Ising model on the honeycomb bilayer, with J₁, J₁′, J₂, J₃, J₄ and J₄′

The infinite honeycomb bilayer consists of the integer points (x, y, z) with z = 0 or 1 and x − y not divisible by 3, with metric R² = x² + xy + y² + z². Each site has a spin σ = ±1, and H = Σ J σᵢσⱼ, counting each pair once, with couplings labelled by symmetry class.

class | R² | example | pairs per site
1 | 1 | (1,0,0) to (0,1,0), Δz = 0 | 3/2
1′ | 1 | (1,0,0) to (1,0,1), Δz = ±1 | 1/2
2 | 2 | (0,1,0) to (1,0,1) | 3/2
3 | 3 | (2,0,0) to (0,1,0) | 3
4 | 4 | (0,1,0) to (2,0,1), Δz = ±1 | 3
4′ | 4 | (−1,0,0) to (1,0,0), Δz = 0 | 3/2

Bound the ground-state energy per site, E₀, for (J₁, J₁′, J₂, J₃, J₄, J₄′) = (3, −1, 2, 1, 1, 1), (8, 8, 2, 4, −1, 2), (5, −3, −2, 3, −2, −1) and (−12, −12, −3, 4, 5, −1).

With spatial averages C = ⟨σᵢσⱼ⟩, the energy per site is E = (3/2)J₁C₁ + (1/2)J₁′C₁′ + (3/2)J₂C₂ + 3J₃C₃ + 3J₄C₄ + (3/2)J₄′C₄′. An inequality that holds in every state of a small cluster can be averaged over all the cluster's symmetry images. That makes it a linear constraint on these moments in any configuration, periodic or not. Below, a, b, c, … are the values on a cluster's sites, in order, and brackets give the classes of their pairs. Each step adds a constraint that the last optimum violates, and minimizes E again. The steps were picked from a wider search, with the final certificate known.

For (3, −1, 2, 1, 1, 1), E = (9/2)C₁ − (1/2)C₁′ + 3C₂ + 3C₃ + 3C₄ + (3/2)C₄′. Term by term, E ≥ −31/2 at the moments (C₁, C₁′, C₂, C₃, C₄, C₄′) = (−1, 1, −1, −1, −1, −1).
On the triangle a (1,0,0), b (0,1,0), c (2,0,1) [ab in class 1; ac in 2; bc in 4], ⟨(a+b+c)²⟩ = 3 + 2C₁ + 2C₂ + 2C₄ ≥ 1, as the sum is odd, so L₁ = 1 + C₁ + C₂ + C₄ ≥ 0. It was −2 at the last optimum; now linear programming gives E ≥ −19/2 at (−1, 1, −1, −1, 1, −1).
On the triangle a (1,0,0), b (2,0,0), c (0,1,0) [ab, ac in 1; bc in 3], (a+b+c)² ≥ 1 gives L₂ = 1 + 2C₁ + C₃ ≥ 0. It was −2; now E ≥ −8 at (0, 1, −1, −1, 0, −1).
On (−1,0,0), (1,0,0), (0,1,1) [bc in 2; ac in 4; ab in 4′], (a+b+c)² ≥ 1 gives L₃ = 1 + C₂ + C₄ + C₄′ ≥ 0. It was −1; now E ≥ −13/2 at (0, 1, −1, −1, 0, 0).
On (1,0,0), (0,1,0), (1,0,1) [ab in 1; ac in 1′; bc in 2], (b+c−a)² ≥ 1 gives L₄ = 1 − C₁ − C₁′ + C₂ ≥ 0. It was −1, but (0, 1, 0, −1, −1, 0) still reaches −13/2.
On (1,−1,0), (0,1,0), (2,0,1) [ab in 3; ac, bc in 4], (a+b+c)² ≥ 1 gives L₅ = 1 + C₃ + 2C₄ ≥ 0. It was −2; now E ≥ −6 at (0, 0, −1, −1, 0, 0).
On (2,0,0), (0,1,0), (1,0,1) [ac, bc in 2; ab in 3], (a+b+c)² ≥ 1 gives L₆ = 1 + 2C₂ + C₃ ≥ 0. It was −2; now E ≥ −11/2 at (−1/3, 1, −1/3, −1/3, −1/3, −1/3).
On a (1,0,0), b (0,1,0), c (2,1,0), d (2,0,1), e (0,2,1) [ab in 1; ad, be, cd in 2; ac in 3; ae, bd, ce in 4; bc, de in 4′], ⟨(a+b+c+d+e)²⟩ = 5 + 2C₁ + 6C₂ + 2C₃ + 6C₄ + 4C₄′ ≥ 1, so L₇ = 2 + C₁ + 3C₂ + C₃ + 3C₄ + 2C₄′ ≥ 0. It was −4/3; now E ≥ −9/2 at (−1/3, 1, −1/3, −1/3, −1/3, 1/3).
The certificate is E + 9/2 = (1/4)L₁ + (7/4)L₂ + (1/4)L₅ + (1/4)L₆ + (3/4)L₇ + (1/2)(1 − C₁′), in which no term is negative. From above, a search of periodic cells suggests σ = −1 only where 4x − y ≡ 1, 2, 4, 11 mod 12 (16-site cell). Per cell 16 of 24, 0 of 8, 16 of 24, 32 of 48, 32 of 48 and 8 of 24 pairs are antiparallel, which matches the optimum, so E₀ = −9/2.
Relative to the ordering energy (a uniformly random configuration’s energy minus this one’s), 9/2, the gap went 244%, 111%, 78%, 44%, 44%, 33%, 22%, 0, and dropping one constraint reopens it to 4.4% (L₁), 78% (L₂), 11% (L₅) or 22% (L₇). Dropping just L₆ costs nothing. For general couplings the multipliers are (2J₁ + 2J₂ − 8J₃ + 4J₄ − 5J₄′)/4 on L₁, (2J₁ − J₂ + 4J₃ − 2J₄ + J₄′)/4 on L₂, (4J₃ + 4J₄ − J₁ − J₂ − 2J₄′)/4 on L₅, (2J₂ + 4J₃ − J₁ − 2J₄ − 2J₄′)/4 on L₆, 3J₄′/4 on L₇ and −J₁′/2 on (1 − C₁′). Varying J₃ alone, the proof holds for 3/4 ≤ J₃ ≤ 9/8. Below 3/4 the structure is beaten by σ = −1 only where x − y ≡ 1 mod 3 (4-site cell), with moments (−1, 1, −1, 1, 1, −1).

For (8, 8, 2, 4, −1, 2), E = 12C₁ + 4C₁′ + 3C₂ + 12C₃ − 3C₄ + 3C₄′. With L₁ to L₇, E ≥ −22 at (0, −1, 0, −1, 1, −1).
On (1,−1,0), (2,0,0), (0,1,0) [all pairs in class 3], (a+b+c)² ≥ 1 gives L₈ = 1 + 3C₃ ≥ 0. It was −2; now E ≥ −19 at (−1/3, −1, −1/3, −1/3, 1, −1).
On the sites of L₄, (a+b+c)² ≥ 1 gives L₉ = 1 + C₁ + C₁′ + C₂ ≥ 0. It was −2/3; now E ≥ −17 at (−1/3, −1, 1/3, −1/3, 1, −1).
On the sites of L₅, (a+b−c)² ≥ 1 gives L₁₀ = 1 + C₃ − 2C₄ ≥ 0. It was −4/3; now E ≥ −15 at (−1/3, −1, 1/3, −1/3, 1/3, −1).
On (−1,0,0), (1,0,0), (0,1,0) [bc in 1; ac in 3; ab in 4′], (a+b+c)² ≥ 1 gives L₁₁ = 1 + C₁ + C₃ + C₄′ ≥ 0. It was −2/3; now E ≥ −13 at (−1/3, −1, 1/3, −1/3, 1/3, −1/3).
On a (1,0,0), b (2,0,0), c (0,1,0), d (2,1,0), e (0,2,0) [ab, ac, bd, ce in 1; ad, ae, bc, de in 3; be, cd in 4′], ⟨(a+b+c+d+e)²⟩ = 5 + 8C₁ + 8C₃ + 4C₄′ ≥ 1, so L₁₂ = 1 + 2C₁ + 2C₃ + C₄′ ≥ 0. It was −2/3; now E ≥ −11 at (−1/3, −1, 1/3, −1/3, 1/3, 1/3).
The certificate is E + 11 = (3/2)L₂ + L₈ + 3L₉ + (3/2)L₁₀ + 3L₁₂ + (1 + C₁′). Take σ = −1 only where 4x − y + 4z ≡ 0, 1, 2, 4, 9, 11 mod 12 (16-site cell). Per cell 16 of 24, 8 of 8, 8 of 24, 32 of 48, 16 of 48 and 8 of 24 pairs are antiparallel, which matches the optimum, so E₀ = −11.
Relative to the ordering energy, 11, the gap went 100%, 73%, 55%, 36%, 18%, 0, and dropping one constraint reopens it to 9.1% (L₂), 18% (L₈), 18% (L₉), 18% (L₁₀) or 18% (L₁₂). The simpler choice of σ = −1 only where x + y + z ≡ 0 mod 2 (8-site cell) has moments (−1/3, −1, 1/3, −1/3, 1/3, 1), so the certificate's nonzero term is L₁₂ = 2/3, and it lies 3·(2/3) = 2 above the lower bound.

For (5, −3, −2, 3, −2, −1), E = (15/2)C₁ − (3/2)C₁′ − 3C₂ + 9C₃ − 6C₄ − (3/2)C₄′. With L₁ to L₁₂, E ≥ −27/2 at (−1/3, 1, 1, −1/3, 1/3, 1).
On the sites of L₆, (a+b−c)² ≥ 1 gives L₁₃ = 1 − 2C₂ + C₃ ≥ 0. It was −4/3; now E ≥ −23/2 at (−1/3, 1, 1/3, −1/3, 1/3, 1).
On (2,0,0), (0,1,0), (0,1,1) [bc in 1′; ab in 3; ac in 4], (a+b−c)² ≥ 1 gives L₁₄ = 1 − C₁′ + C₃ − C₄ ≥ 0. It was −2/3; now E ≥ −21/2 at (−1, 1, 1, 1, 1, 1).
On a (1,−1,0), b (1,0,0), c (0,1,0), d (1,0,1), e (2,0,1) [ab, bc, de in 1; bd in 1′; ad, be, cd in 2; ac in 3; ae, ce in 4], ⟨(a+b+c−d−e)²⟩ = 5 + 6C₁ − 2C₁′ − 6C₂ + 2C₃ − 4C₄ ≥ 1, so L₁₅ = 2 + 3C₁ − C₁′ − 3C₂ + C₃ − 2C₄ ≥ 0. It was −6; now E ≥ −55/6 at (−1/3, 1/3, −1/9, −1/3, 1/3, 1).
On the sites of L₃, (b+c−a)² ≥ 1 gives L₁₆ = 1 + C₂ − C₄ − C₄′ ≥ 0. It was −4/9; now E ≥ −17/2 at (−1/3, 1/3, −1/9, −1/3, 1/3, 5/9).
The certificate is E + 17/2 = (3/2)L₂ + (7/4)L₈ + (3/4)L₁₀ + (3/2)L₁₅ + (3/2)L₁₆. Take σ = −1 only where x + y + z ≡ 0 mod 2 (8-site cell). Per cell 8 of 12, 4 of 4, 4 of 12, 16 of 24, 8 of 24 and 0 of 12 pairs are antiparallel, and the moments are (−1/3, −1, 1/3, −1/3, 1/3, 1), so E₀ = −17/2.
Relative to the ordering energy, 17/2, the gap went 59%, 35%, 24%, 7.8%, 0, and dropping one constraint reopens it to 5.9% (L₂), 24% (L₈), 5.9% (L₁₀), 24% (L₁₅) or 7.8% (L₁₆). The simpler choice of σ = −1 only where x − y ≡ 1 mod 3 (4-site cell) has moments (−1, 1, −1, 1, 1, −1), so the certificate's nonzero term is L₈ = 4, and it lies (7/4)·4 = 7 above the lower bound.

For (−12, −12, −3, 4, 5, −1), E = −18C₁ − 6C₁′ − (9/2)C₂ + 12C₃ + 15C₄ − (3/2)C₄′. With L₁ to L₁₆, E ≥ −33 at (1, 1, 1, 1, −1, 1).
On the sites of L₁₄, (a−b+c)² ≥ 1 gives L₁₇ = 1 − C₁′ − C₃ + C₄ ≥ 0. It was −2; now E ≥ −129/4 at (1, 1/2, 1/2, 0, −1/2, 1).
On the sites of L₂, (b+c−a)² ≥ 1 gives L₁₈ = 1 − 2C₁ + C₃ ≥ 0. It was −1; now E ≥ −24 at (1/3, 1, 1/3, −1/3, −1/3, 1).
On the sites of L₃, (a−b+c)² ≥ 1 gives L₁₉ = 1 − C₂ + C₄ − C₄′ ≥ 0. It was −2/3; now E ≥ −23 at (1/3, 1, 1/3, −1/3, −1/3, 1/3).
On the sites of L₇, ⟨(a−b+c−d+e)²⟩ = 5 − 2C₁ − 6C₂ + 2C₃ + 6C₄ − 4C₄′ ≥ 1, so L₂₀ = 2 − C₁ − 3C₂ + C₃ + 3C₄ − 2C₄′ ≥ 0. It was −4/3; now E ≥ −22 at (1/3, 1, 1/3, −1/3, −1/3, −1/3).
The certificate is E + 22 = (19/4)L₅ + (9/8)L₁₃ + (13/4)L₁₇ + (69/8)L₁₈ + (3/4)L₂₀ + (11/4)(1 − C₁′). Take σ = −1 only where y ≡ 0, 1 mod 4 (16-site cell). Per cell 8 of 24, 0 of 8, 8 of 24, 32 of 48, 32 of 48 and 16 of 24 pairs are antiparallel, which matches the optimum, so E₀ = −22.
Relative to the ordering energy, 22, the gap went 50%, 47%, 9.1%, 4.5%, 0, and dropping one constraint reopens it to 6.8% (L₅), 4.5% (L₁₃), 12% (L₁₇), 34% (L₁₈) or 4.5% (L₂₀). For general couplings the multipliers are (J₁ + J₂ + 4J₃ + 4J₄ + 2J₄′)/4 on L₅, (9J₄′ − 6J₂)/8 on L₁₃, (4J₄ + 5J₄′ − 2J₁ − 2J₂ − 8J₃)/4 on L₁₇, (3J₄′ − 6J₁)/8 on L₁₈, −3J₄′/4 on L₂₀ and (2J₁ − 2J₁′ + 2J₂ + 8J₃ − 4J₄ − 5J₄′)/4 on (1 − C₁′). Varying J₄ alone, the proof holds for 7/4 ≤ J₄ ≤ 31/4.

The searches whose results were kept took 0.5 s.